The ground-state spin of spins 1/2 on a trivalent cage of 3 triangles, 3 pentagons and 3 hexagons

All 14 sites have spin s = 1/2. H = Σ J Sᵢ·Sⱼ over 21 bonds:
J = 1 on the path 1–2–…–14, 1–3, 1–6, 2–9, 4–11, 5–13, 7–14, 8–14, 10–12
Without diagonalizing, which total spin from 0 to 7 has the least energy E(S)? M is the total Sᶻ.

Bounds are rounded outwards (lower ones down, upper ones up). Differences and the percentage come from the printed bounds.

Lieb–Mattis fails on the loop 1–2–3–1, with its 3 antiferromagnetic bonds. A best collinear state turns 2, 4, 6, 8, 10, 13 down and frustrates 1–3, 7–14, 11–12, for an energy −5.25 + 2×0.75 = −3.75 and |M| = 1. A matrix-product state certifies E(0) ≤ −6.423. Any sector with a lower bound above that is out.

Split H − 2.25M into solvable pieces, whose minima add up to a lower bound. S(A) sums the spins on the sites A, and a ⊗ b → c gives the sizes of two spins and of their sum. M′ is a piece's own M:
  0.75 S₁·S₆ − 0.75M′ is least at 1/2 ⊗ 1/2 → 0: 0.75×(−0.75) − 0.75×0 = −0.5625; likewise S₃·S₄, S₄·S₁₁, S₆·S₇, S₁₂·S₁₃ and S₁₃·S₁₄
  0.75 S₂·S₉ − 0.75M′ is least at 1/2 ⊗ 1/2 → 0: 0.75×(−0.75) − 0.75×0 = −0.5625; likewise S₈·S₉ and S₉·S₁₀
  0.75 S₄·S₅ − 0.75M′ is least at 1/2 ⊗ 1/2 → 0: 0.75×(−0.75) − 0.75×0 = −0.5625; likewise S₅·S₆ and S₅·S₁₃
  0.25 S₄·S(3,5,11) is least at 1/2 ⊗ 3/2 → 1: 0.25×(−1.25) = −0.3125; likewise S₆·S(1,5,7) and S₁₃·S(5,12,14)
  0.25 S₉·S(2,8,10) is least at 1/2 ⊗ 3/2 → 1: 0.25×(−1.25) = −0.3125
  0.5 S(1,2,3)² − 1.5M′ is least at spin 1/2: 0.5×0.75 − 1.5×(1/2) = −0.375; likewise S(7,8,14)² and S(10,11,12)²
Bonds in several pieces get their full J: 0.75 + 0.25 = 1 on 1–6, 2–9, 4–5 (and bonds equivalent by symmetry). The pieces' fields total 1.5 + 0.75 = 2.25 on 1, 2, 3, 7, 8, 10, 11, 12, 14; 3×0.75 = 2.25 on 4, 5, 6, 9, 13. Subtract the squares' s(s+1) terms, 3.375. The sum is −6×0.5625 − 3×0.5625 − 3×0.5625 − 3×0.3125 − 0.3125 − 3×0.375 − 3.375 = −12.5, so at M = S, E(S) ≥ −12.5 + 2.25S. That reaches −6.423 at S ≈ 2.70, and excludes S ≥ 3.

A moment bound minimizes ⟨H⟩ requiring only ⟨O†O⟩ ≥ 0 for spin polynomials O of a given degree (at degree 3, scalars and vectors on connected sites), and that S² acts as S(S+1) in the moments used. Optimality adds two facts about a sector's lowest state: ⟨[H, Sᵢ·Sⱼ×Sₖ]⟩ = 0, and ⟨[O, [H, O]]⟩ ≥ 0 for O = Σ c Sᵢ·Sⱼ. Certified bounds on E(S) (costs are for S = 0), with a dash where one wasn't run:
S | multiplets | degree 1 (21 moments, <0.1 s) ≥ | degree 2 (553, 0.6 s) ≥ | + optimality (553, 1 s) ≥ | + degree 3 (1424, 3 s) ≥ | trial ≤
0 | 429 | −11.5061 | −6.7172 | −6.6693 | −6.5081 | −6.4230
1 | 1001 | −11.4230 | −6.6048 | −6.5347 | −6.4492 | −6.4008
2 | 1001 | −10.7010 | −5.8844 | – | – | –
The spins not listed are already excluded.

Degree 1 removes none; degree 2 removes S = 2; optimality removes none; degree 3 removes none. E(0) is enclosed to 0.0851 (1.3% of 6.423). The bounds don't decide between S = 0 and 1. The trial energy for S = 1 is 0.0222 above that for 0, and E(1) is enclosed to 0.0484.

Uncertified, symmetrized ⟨Sᵢ·Sⱼ⟩ at S = 0 in the last relaxation (trial state in brackets), for one bond of each symmetry class: −0.26 (−0.25) on 1–2, −0.16 (−0.16) on 1–3, −0.40 (−0.40) on 1–6, −0.39 (−0.38) on 2–9, −0.31 (−0.31) on 4–5.